Is there a gap in a qubit chain with the move 001 ↔ 100?

Each site of an infinite chain has the states |0⟩, |1⟩, and H = Σhᵢ, where hᵢ acts on 3 consecutive sites as P₁ + P₂, with orthogonal projectors on
P₁: 2|001⟩ − |100⟩
P₂: the span of |010⟩, |011⟩
Bound Δ, the infimum of the positive spectrum over all finite defects and domain walls between zero-energy states.

All bounds are rounded outwards (lower ones down, upper ones up). The percentage width comes from the printed bounds, as does the percentage after “at least”, which is rounded down.

The moves conserve the count N(1). Up to period 3, the repeating patterns on which no term acts are 0 and 1.

Upper bounds. H maps a finite defect in such patterns only to other shapes and positions of it, and any positive level among these is at least Δ (z is the Bloch phase per step, tried at ±1). A search of hundreds of defects for low levels gave these examples:
- …000 1 000… only hops, in steps of 2. On it 5H = 10 − 2z − 2z⁻¹. At z = 1 this is 6/5.
- …111 0 111… cannot move. On it H = 1.
- …111 000… reaches more than 1000 shapes. Keeping 3, 10, 40, 200, 1000 of them, always adding the narrowest neighbour (widths up to 4, 7, 10, 13, 17), and minimizing ⟨H²⟩/⟨H⟩, which ignores zero modes, gives Δ ≤ 0.173, 0.11702, 0.116521, 0.116516, 0.116516.

On 4 sites, h₁+h₂ splits the strings on which it acts into connected classes:
0001 0100: [[4,−2], [−2,6]]/5, characteristic polynomial 5x² − 10x + 4, eigenvalues (5 − √5)/5, (5 + √5)/5
0010 1000: [[9,−2], [−2,1]]/5, characteristic polynomial 5x² − 10x + 1, eigenvalues (5 − 2√5)/5, (5 + 2√5)/5
0011 1001 1100: [[9,−2,0], [−2,5,−2], [0,−2,1]]/5, characteristic polynomial (x − 1)(25x² − 50x + 1), eigenvalues (5 − 2√6)/5, 1, (5 + 2√6)/5
0101 (and 4 more with this spectrum): 1

On 5 sites, h₁+h₂+h₃ has these classes:
00001 00100 10000: [[4,−2,0], [−2,10,−2], [0,−2,1]]/5, characteristic polynomial 25x³ − 75x² + 46x − 4, eigenvalues 0.104, 0.701, 2.19
00010 01000: [[9,−2], [−2,6]]/5, eigenvalues 1, 2
00011 01001 01100: [[9,−2,0], [−2,10,−2], [0,−2,6]]/5, eigenvalues 1, 8/5, 12/5
00101 10001 10100: [[9,−2,0], [−2,5,−2], [0,−2,6]]/5, eigenvalues 3/5, 7/5, 2
00110 10010 11000: [[9,−2,0], [−2,10,−2], [0,−2,1]]/5, characteristic polynomial 25x³ − 100x² + 101x − 10, eigenvalues 0.111, 1.53, 2.36
00111 10011 11001 11100: [[9,−2,0,0], [−2,10,−2,0], [0,−2,5,−2], [0,0,−2,1]]/5, characteristic polynomial (x − 1)(25x³ − 100x² + 97x − 2), eigenvalues 0.0211, 1, 1.59, 2.39
01010 (and 1 more with this spectrum): 2
01101 (and 7 more with this spectrum): 1

Lower bounds. Let εₘ be the least nonzero level of m consecutive terms with open ends. Terms more than 2 apart commute, so their products are ≥ 0, and ‖h‖ ≤ 1. Squaring the block and adding its translates, as Knabe did, then gives Δ ≥ (mεₘ − 2²)/(m − 2), which no length below makes positive. More flexibly, a semidefinite program makes Σᵢⱼhᵢhⱼ/(m − |i − j|) − γΣhᵢ/m + Y⊗1 − 1⊗Y ≥ 0 on the block, where Y acts on the excited states of m − 1 terms, within each class of strings that they connect. Over all translates Y cancels and only distant products are missing, so H² ≥ γH and Δ ≥ γ.
m | largest matrix | εₘ ≥ | in the class of | unknowns in Y | γ | seconds
3 | 4 | 0.0210 | 00111 | 17 | 0.1067 | 0.05
4 | 6 | 0.0211 | 001111 | 47 | 0.1128 | 0.1
5 | 10 | 0.0211 | 0011111 | 124 | 0.11602 | 0.2
6 | 15 | 0.0211 | 00111111 | 327 | 0.11635 | 0.5
7 | 21 | 0.0211 | 001111111 | 874 | 0.116493 | 1
8 | 35 | 0.0211 | 0011111111 | 2375 | 0.116508 | 4
9 | 56 | 0.0211 | 00111111111 | – | not run | 0.2

What mattered at m = 7. Each version of that inequality is limited by a worst block state (uncertified), whose products at distance 0, 1, … add up to about the best γ, in units of its energy. With Y = 0 it has ≈0, ≈0, ≈0, <1, 2, 55, 43% of its energy on successive terms, whereas Y forces equal shares.
version | % of its energy in the leading parts of h | products by distance | γ
Y = 0 | P₁: 64, P₂: 36 | 1.000, −1.232, 0.109, ≈0, ≈0, ≈0, ≈0 | none
no products beyond distance 2 | P₁: 61, P₂: 39 | 1.000, −0.887, −0.005 | 0.1083
full | P₁: 61, P₂: 39 | 1.000, −0.883, −0.008, 0.005, 0.002, 0.0003, 0.0001 | 0.116493

So 0.116508 ≤ Δ ≤ 0.116516, a width of 0.0069% of the upper bound. The level ε₉ ≤ 0.0212, with ≈0, ≈0, ≈0, ≈0, ≈0, <1, 2, 54, 44% of its energy on successive terms, lies at least 81% below Δ: the ends put it inside the bulk gap.